Ten strictly correlated electrons in a dome-shaped cloud with a power-law core

In continuous three-dimensional space, ten electrons have a density ρ that is the sum of a part ∝ (1 + r²/4)⁻⁵, holding 2, and a part ∝ √(1 − r²/100) for r < 10, holding 8. Pairs at distance d repel with w = 1/d. V is the least mean repulsion of any plan, a joint distribution of the 10 positions with density ρ.

Bounds on V are rounded outwards (lower ones down, upper ones up), and percentages come from the printed numbers unless stated otherwise. Each ⟨1/r⟩_k is rounded up.

A simple plan puts electron k in the k-th concentric shell of unit charge, in a random direction. By Newton's theorem it sees the inner ones as central charges, so V ≤ Σ(k − 1)⟨1/r⟩_k ≤ 1·0.615 + 2·0.304 + 3·0.205 + 4·0.170 + 5·0.150 + 6·0.136 + 7·0.125 + 8·0.115 + 9·0.107 ≤ 6.85.

Upper bounds. The mean number N(r) within r is 1, 2, … at r = 1.20, 2.37, 4.29, 5.46, 6.33, 7.07, 7.74, 8.38, 9.04. Cut ρ into 2000 thin shells of equal weight, deal them into 200 equally likely configurations, optimize each one's angles and rotate it at random. Placing electrons at N(r) = t, 1 + t, 2 + t, … for 0 < t < 1 gives V ≤ 5.8479, the zigzag t, 2 − t, 2 + t, 4 − t, 4 + t, … gives 5.8059, and annealing the deal gives 5.8046 (6 s).

Lower bounds. Suppose w ≥ g = u(r) + u(r′) + Σ_{l≤L} K_l(r, r′) P_l(cos θ) at all radii and mutual angles θ, where each kernel K_l is positive semidefinite. Summed over all pairs and self-pairs, its term is a sum of squared multipole moments, which average at least those of ρ (zero for l > 0). So V ≥ 9∫ρu + ½∬ρρK₀ − ½Σ∫ρK_l(r, r). A semidefinite program finds g in 18 radial splines, and interval arithmetic checks it everywhere, lowering it slightly where needed. Gaps to the best plan are relative to its repulsion:
L | unknowns | V ≥ | gap | time | g at r = r′ = 6.3
0 | 171 | 4.6719 | 20% | 4 s | 0.0794
1 | 342 | 5.6531 | 2.6% | 9 s | 0.1114 + 0.0447 cos θ
2 | 513 | 5.7747 | 0.52% | 10 s | 0.1212 + 0.0601 cos θ + 0.0183 P₂
3 | 684 | 5.7961 | 0.15% | 13 s | 0.1265 + 0.0697 cos θ + 0.0293 P₂ + 0.0074 P₃
4 | 855 | 5.7962 | 0.14% | 17 s | 0.1264 + 0.0694 cos θ + 0.0290 P₂ + 0.0073 P₃
Terms of g under 0.00005 in size are left out.

So 5.7962 ≤ V ≤ 5.8046. What follows is uncertified. In the best plan, multipole fluctuations account for 7% of the unrounded gap (l = 0), 3% (l = 1), 13% (l = 2) and 5% (l = 3). The rest is any other l, w − g on the plan's pairs, and discretization.

The bound's derivative approximates the Kantorovich potential v = δV/δρ; a trap −v would balance the repulsion. The last three columns are averages over the best plan, for an electron at r and for the count within r:
r | N(r) | ρ | v − v(9.7) | r² × outward force | distance to nearest neighbour | count's variance
0.57 | 0.20 | 0.22 | 1.26 | 0.05 | 2.6 | 0.16
0.91 | 0.60 | 0.13 | 1.20 | 0.16 | 2.4 | 0.24
1.7 | 1.55 | 0.025 | 1.02 | 0.65 | 2.5 | 0.25
3.6 | 2.58 | 0.0033 | 0.651 | 2.13 | 3.7 | 0.30
5 | 3.56 | 0.0028 | 0.448 | 3.21 | 4.9 | 0.25
5.9 | 4.48 | 0.0026 | 0.340 | 3.89 | 5.6 | 0.42
6.7 | 5.48 | 0.0024 | 0.255 | 4.54 | 6.1 | 0.25
7.4 | 6.48 | 0.0022 | 0.187 | 5.09 | 6.5 | 0.40
8 | 7.41 | 0.0019 | 0.134 | 5.51 | 7.0 | 0.62
8.7 | 8.50 | 0.0016 | 0.0764 | 5.93 | 7.8 | 0.56
9.3 | 9.35 | 0.0012 | 0.0306 | 6.25 | 7.9 | 0.28
9.7 | 9.81 | 0.00079 | 0 | 6.44 | 8.1 | 0.15

How closely the rounded series for g follow w at r = r′ = 6.3:
θ | w | L = 1 | L = 2 | L = 4
15° | 0.6080 | 0.1546 | 0.1957 | 0.2254
30° | 0.3066 | 0.1501 | 0.1847 | 0.2070
45° | 0.2074 | 0.1430 | 0.1683 | 0.1814
60° | 0.1587 | 0.1338 | 0.1490 | 0.1543
75° | 0.1304 | 0.1230 | 0.1294 | 0.1303
90° | 0.1122 | 0.1114 | 0.1121 | 0.1119
105° | 0.1000 | 0.0998 | 0.0983 | 0.0994
120° | 0.0916 | 0.0891 | 0.0889 | 0.0913
150° | 0.0822 | 0.0727 | 0.0806 | 0.0821
180° | 0.0794 | 0.0667 | 0.0794 | 0.0787

Each program's dual is a relaxed pair distribution. In any plan 10 + 2⟨Σ_{i<j} P_l(cos θ)⟩ is a mean square, but these distributions need to keep it nonnegative only for l ≤ L:
l | L = 1 | L = 2 | L = 4 | plan
1 | 0.2 | 0.1 | 0.1 | 0.1
2 | −29 | 2.9 | 2.6 | 2.7
3 | 20 | −18 | 1.9 | 1.4
4 | 36 | 42 | 12 | 12
5 | −3 | −2.4 | 24 | 17
6 | −5 | 21 | 2.1 | 4

Some of the plan's configurations, as radii and angles from the outermost, with their repulsion before rounding:
9.1 at 0°, 8.9 at 104°, 8.2 at 98°, 8.1 at 156°, 6.5 at 78°, 5.8 at 90°, 4.9 at 83°, 2.8 at 42°, 2.4 at 156°, 0.44 at 71°: repulsion 5.80
9.1 at 0°, 8.7 at 111°, 8.7 at 112°, 7.4 at 155°, 6.9 at 79°, 5.2 at 82°, 5.1 at 81°, 3.5 at 55°, 1.8 at 161°, 0.67 at 41°: repulsion 5.80
9.3 at 0°, 8.8 at 108°, 8.2 at 119°, 7.0 at 155°, 7.0 at 79°, 5.7 at 83°, 5.0 at 80°, 3.6 at 55°, 1.6 at 158°, 0.84 at 42°: repulsion 5.80
9.6 at 0°, 8.9 at 109°, 7.7 at 125°, 7.2 at 79°, 6.6 at 153°, 6.0 at 84°, 4.7 at 77°, 4.0 at 57°, 1.3 at 153°, 0.98 at 42°: repulsion 5.79
9.3 at 0°, 9.3 at 109°, 7.5 at 79°, 7.4 at 131°, 6.4 at 85°, 6.2 at 150°, 4.4 at 62°, 4.4 at 74°, 1.2 at 45°, 1.1 at 148°: repulsion 5.80